Lowest level of a quantum-well structure with 200 meV barriers

In this cross-section the outer rectangles reach to infinity. The inner columns are 6, 5 and 6 nm wide, and the inner rows, from the top, 8 and 5 nm high.

  1    2    3   [4]   5
 [6]  [7]  [8]  [9]  10
 11  [12] [13] [14] [15]
 16  [17]  18   19   20

Brackets mark the well material, with V = 0 and effective mass m = 0.1. Elsewhere V = 200 meV and m = 0.1. Bound the lowest level E of −∇·c∇ + V in the plane, where c = (38.1/m) meV·nm², and its binding energy below the continuum of the quantum wells. Then bound the probabilities of some well-occupied rectangles.

Bounds, including those on the binding energy and probabilities, are rounded outwards (lower ones down, upper ones up). Gaps, binding energies and the probabilities' ranges come from the printed bounds.

In meV and nm, c = 381.0 throughout. Motion along any one column or row costs at least that line's one-dimensional lowest level ε.

line | well widths | ε ≥
column 1, 6, 11, 16 | 8 nm | 32
column 2, 7, 12, 17 | unbounded | 0
column 3, 8, 13, 18 | 13 nm | 15
column 4, 9, 14, 19 | unbounded | 0
column 5, 10, 15, 20 | 5 nm | 59.9
row 1, 2, 3, 4, 5 | 6 nm | 47.6
row 6, 7, 8, 9, 10 | unbounded | 0
row 11, 12, 13, 14, 15 | unbounded | 0
row 16, 17, 18, 19, 20 | 6 nm | 47.6

The outermost lines put the continuum's edge between 32.0016 and 32.0017. With ε as the potential along the other axis, and c throughout, the adiabatic bound is E ≥ 12.4 by columns and 10.5 by rows. Hard walls around a 17×13 nm rectangle give E ≤ 381.0×458π²/48841 ≤ 35.3, too high to show binding.

Hersch's method gives each shared border its own number p, and adds p∫ψ² over that border to the energy on one side and −p∫ψ² on the other, which changes nothing in total. Each rectangle then separates into intervals with these Robin coefficients at their ends (c∂ψ/∂n + pψ = 0), and E is at least the lowest rectangle's level. The table gives each interval's two coefficients and its ground state, with rounded constants and coordinates measured within the rectangle, and adds up the exact levels, each rounded down.

rectangle | x ends: ground state | y ends: ground state | level ≥
1 | (open, −42): exp(0.110x) | (−258, open): exp(−0.677y) | 200 − 4.7 − 174.8 = 20.5
2 | (42, 19): cos(0.155x − 0.62) | (−268, open): exp(−0.703y) | 200 + 9.1 − 188.6 = 20.5
3 | (−19, −117): cosh(0.337x − 0.15) | (−228, open): exp(−0.598y) | 200 − 43.3 − 136.5 = 20.2
4 | (117, 260): sin(0.317(6−x) + 0.44) | (−83, open): exp(−0.218y) | 38.3 − 18.1 = 20.2
5 | (−260, open): exp(−0.682x) | (−23, open): exp(−0.0604y) | 200 − 177.5 − 1.4 = 21.1
6 | (open, −58): exp(0.152x) | (169, 258): sin(0.275(8−y) + 0.39) | −8.9 + 28.8 = 19.9
7 | (58, −13): cos(0.108x − 0.95) | (26, 268): sin(0.202(8−y) + 0.28) | 4.4 + 15.5 = 19.9
8 | (13, 19): cos(0.127x − 0.26) | (20, 228): sin(0.191(8−y) + 0.31) | 6.1 + 13.9 = 20.0
9 | (−19, 244): sin(0.171(6−x) + 0.26) | (16, 83): cos(0.153y − 0.27) | 11.1 + 8.9 = 20.0
10 | (−244, open): exp(−0.640x) | (−91, 23): cosh(0.245(8−y) + 0.25) | 200 − 156.3 − 22.9 = 20.8
11 | (open, −197): exp(0.517x) | (29, −169): cosh(0.451y + 0.17) | 200 − 101.9 − 77.4 = 20.7
12 | (197, 1): sin(0.202x + 0.37) | (85, −26): sin(0.112y + 0.46) | 15.5 + 4.7 = 20.2
13 | (−1, 31): cos(0.117x + 0.022) | (226, −20): sin(0.198y + 0.32) | 5.2 + 14.9 = 20.1
14 | (−31, 96): sin(0.0768(6−x) + 0.30) | (268, −16): sin(0.216y + 0.30) | 2.2 + 17.8 = 20.0
15 | (−96, open): exp(−0.252x) | (250, 91): sin(0.341y + 0.48) | −24.2 + 44.2 = 20.0
16 | (open, −260): exp(0.682x) | (open, −29): exp(0.0761y) | 200 − 177.5 − 2.3 = 20.2
17 | (260, 123): sin(0.320x + 0.44) | (open, −85): exp(0.223y) | 39.0 − 19.0 = 20.0
18 | (−123, −4): cosh(0.345(5−x) − 0.030) | (open, −226): exp(0.593y) | 200 − 45.5 − 134.1 = 20.4
19 | (4, 77): cos(0.161x − 0.065) | (open, −268): exp(0.703y) | 200 + 9.8 − 188.6 = 21.2
20 | (−77, open): exp(−0.202x) | (open, −250): exp(0.656y) | 200 − 15.6 − 164.1 = 20.3

Hence E ≥ 19.9, set by rectangles 6 and 7. Subdividing tightens this. Each row below uses the optimal p on its grid for the lower bound, and Rayleigh–Ritz with piecewise biquadratic functions for the upper one. Those end in exponential tails.

parts per inner side | per open side | numbers p | lower | upper | gap/binding | time
1 | 1 | 31 | 20.10 | 22.68 | 23% | 8 ms
2 | 2 | 142 | 20.47 | 20.83 | 3.2% | 30 ms
4 | 4 | 604 | 20.609 | 20.675 | 0.58% | 80 ms
8 | 8 | 2488 | 20.652 | 20.670 | 0.16% | 0.5 s
16 | 17 | 10676 | 20.6643 | 20.6686 | 0.038% | 2.2 s

It binds by 11.3330 to 11.3374 meV (the table divides by the first), where the adiabatic bound allows 19.7 and the certificate 12.2.

Add a potential ±v where the ground state has probability P. As a trial state it gives E(±v) ≤ E ± vP, so with E ≤ 20.6686, Hersch's lower bounds on E(+v) and E(−v) confine P.

place | v | E(+v) ≥ | E(−v) ≥ | proved range of P | best trial state
8 | 2 | 21.1562 | 20.1297 | 24.3% to 27.0% | 25.7%
7 | 1 | 20.8587 | 20.4391 | 19.0% to 23.0% | 21.0%
9 | 2 | 20.9324 | 20.3499 | 13.1% to 16.0% | 14.6%
13 | 2 | 20.8886 | 20.4070 | 11.0% to 13.1% | 12.0%
the barrier | 5 | 20.7534 | 20.5477 | 1.6% to 2.5% | 2.1%